Zero-point energy of ²⁷Al³²S⁻ from local energies

The ¹Σ⁺ state of ²⁷Al³²S⁻, not rotating, is modelled in cm⁻¹ on the whole line by

H = −2.258 d²/dx² + V, V = 35690y² + 2300y⁴, y = 1 − e⁻ˣ < 1.

Here x = 1.4(r − 2.109) for a bond length r in Å, and the reduced mass 14.633 u gives the kinetic coefficient K = 2.258. V was fitted to CCSD(T)/def2-TZVPPD energies from 1.88 to 2.45 Å (rms error 1 cm⁻¹ about its unrounded minimum) and made to keep a single well outside that range; the rounded numbers define H.

Enclose the lowest eigenvalue E₀, and test the spectroscopic formulas for ²⁷Al³²S⁻ against it. All claims are about this model, not about experiment.

Bounds, including any figure marked "at least", are rounded outwards (lower ones down, upper ones up). Slacks and percentages come from the printed numbers.

Expanding, V = 35690(x² − x³ + 0.6478x⁴ + …). Perturbation theory then gives levels Y₀₀ + ωₑ(v + ½) − ωₑxₑ(v + ½)², with ωₑ = 2√(2.258·35690) = 567.760583, ωₑxₑ = 2.039729 and Dunham's constant Y₀₀ = 0.054568.

A Morse curve D(y − η)² has levels (2v + 1)√(KD)(1 − η) − K(v + ½)². With D = 35710 and η = 0, V minus that curve is about −20y² + 2300y⁴, which is at least −0.044 (lowest at y = −0.066). So

E₀ ≥ √(2.258·35710) − 2.258/4 − 0.044 ≥ 283.351.

For A = d/dx + W(y), H = K A†A + U with U = V − KW² + K(1 − y)dW/dy, so E₀ ≥ min U. A linear W repeats the Morse comparison. A term wy² in W keeps U bounded below for |w| < √(2300/2.258) = 31.9. Take

W = −0.5 + 125.75y,
U ≈ 283.379 − 15.9y² + 2300y⁴.

U has minima 283.3515 at y = −0.059 and 283.3515 at y = 0.059, so E₀ ≥ 283.351. That is no real gain over the Morse bound. It is still 0.074 under the best upper bound below, 283.4245399. In an uncertified grid solution the discarded K⟨A†A⟩ accounts for 5.7×10⁻⁵ cm⁻¹, and the rest is the mean of U above the bound.

From above, take φ = exp(−125.3x − 125.8e⁻ˣ). Integrating by parts, 251.6⟨yⁿ⁺¹⟩ = (1 − n)⟨yⁿ⟩ + n⟨yⁿ⁻¹⟩, so ⟨y⟩ = 0.003975, ⟨y²⟩ = 0.003974562798, ⟨y³⟩ = 1.580×10⁻⁵ and ⟨y⁴⟩ = 4.726587×10⁻⁵. The kinetic energy is 2.258·125.3/2, and

E₀ ≤ ⟨H⟩ ≈ 141.4637000 + 141.8521463 + 0.1087115, at most 283.424558.

The local energy Hφ/φ ≈ 283.492 − 44.3y² + 2300y⁴ has variance σ² = 0.038084. Also V ≥ 35700y² − 1, which puts E₁ above 845.6. Temple's inequality, E₀ ≥ ⟨H⟩ − σ²/(E₁ − ⟨H⟩), then lowers ⟨H⟩ by 0.038084/(845.6 − 283.424558) ≈ 0.0000677, to E₀ ≥ 283.424490.

Now multiply φ by a polynomial F(y). Any positive ψ gives Barta's bound E₀ ≥ min Hψ/ψ, which is the factorization with W = −ψ′/ψ; a linear program chooses F for it. Temple's bound uses the F of lowest energy (Ritz's). Each slack is the distance below 283.4245399, relative to the anharmonic shift |E₀ − ωₑ/2| = 0.456.

degree ≤ | Barta | slack | Temple | slack | Ritz (upper) | time
0 | 283.27 | 34% | 283.424490 | 0.011% | 283.424558 | 100 ms
2 | 283.351 | 16% | 283.424494 | 0.010% | 283.424555 | 400 ms
4 | 283.352 | 16% | 283.4245389 | 0.00022% | 283.4245401 | 0.98 s
6 | 283.4228 | 0.38% | 283.4245398 | 2.2×10⁻⁵% | 283.4245399 | 700 ms
8 | 283.424486 | 0.012% | 283.4245398 | 2.2×10⁻⁵% | 283.4245399 | 1.5 s

Barta's certificate for degree ≤ 4 is F = 1 + 0.0002y + 0.023y² + 0.03y³ + 0.004y⁴. Its local energy dips to 283.3524 at y = −0.066 and 283.3539 at y = 0.060, while φ has an rms width of 0.063 in y. Sturm's theorem shows that neither F nor (H − 283.352)(Fφ)/φ has a root with y ≤ 1.

No Barta bound in the table passes Temple's for φ alone. For ²⁷Al³²S⁻ the best enclosure is 283.4245398 ≤ E₀ ≤ 283.4245399 cm⁻¹. Hence ωₑ/2 = 283.880 is too high by at least 0.45, ωₑ/2 − ωₑxₑ/4 = 283.3704 is too low by at least 0.054 and ωₑ/2 − ωₑxₑ/4 + Y₀₀ = 283.424927 is too high by at least 0.00038.

Gaps and ratios use the printed bounds unless stated. Intermediate decimals and uncertified values are each rounded from full precision. The final lower bound is the table's at degree 6, and the worked certificates are lower rungs.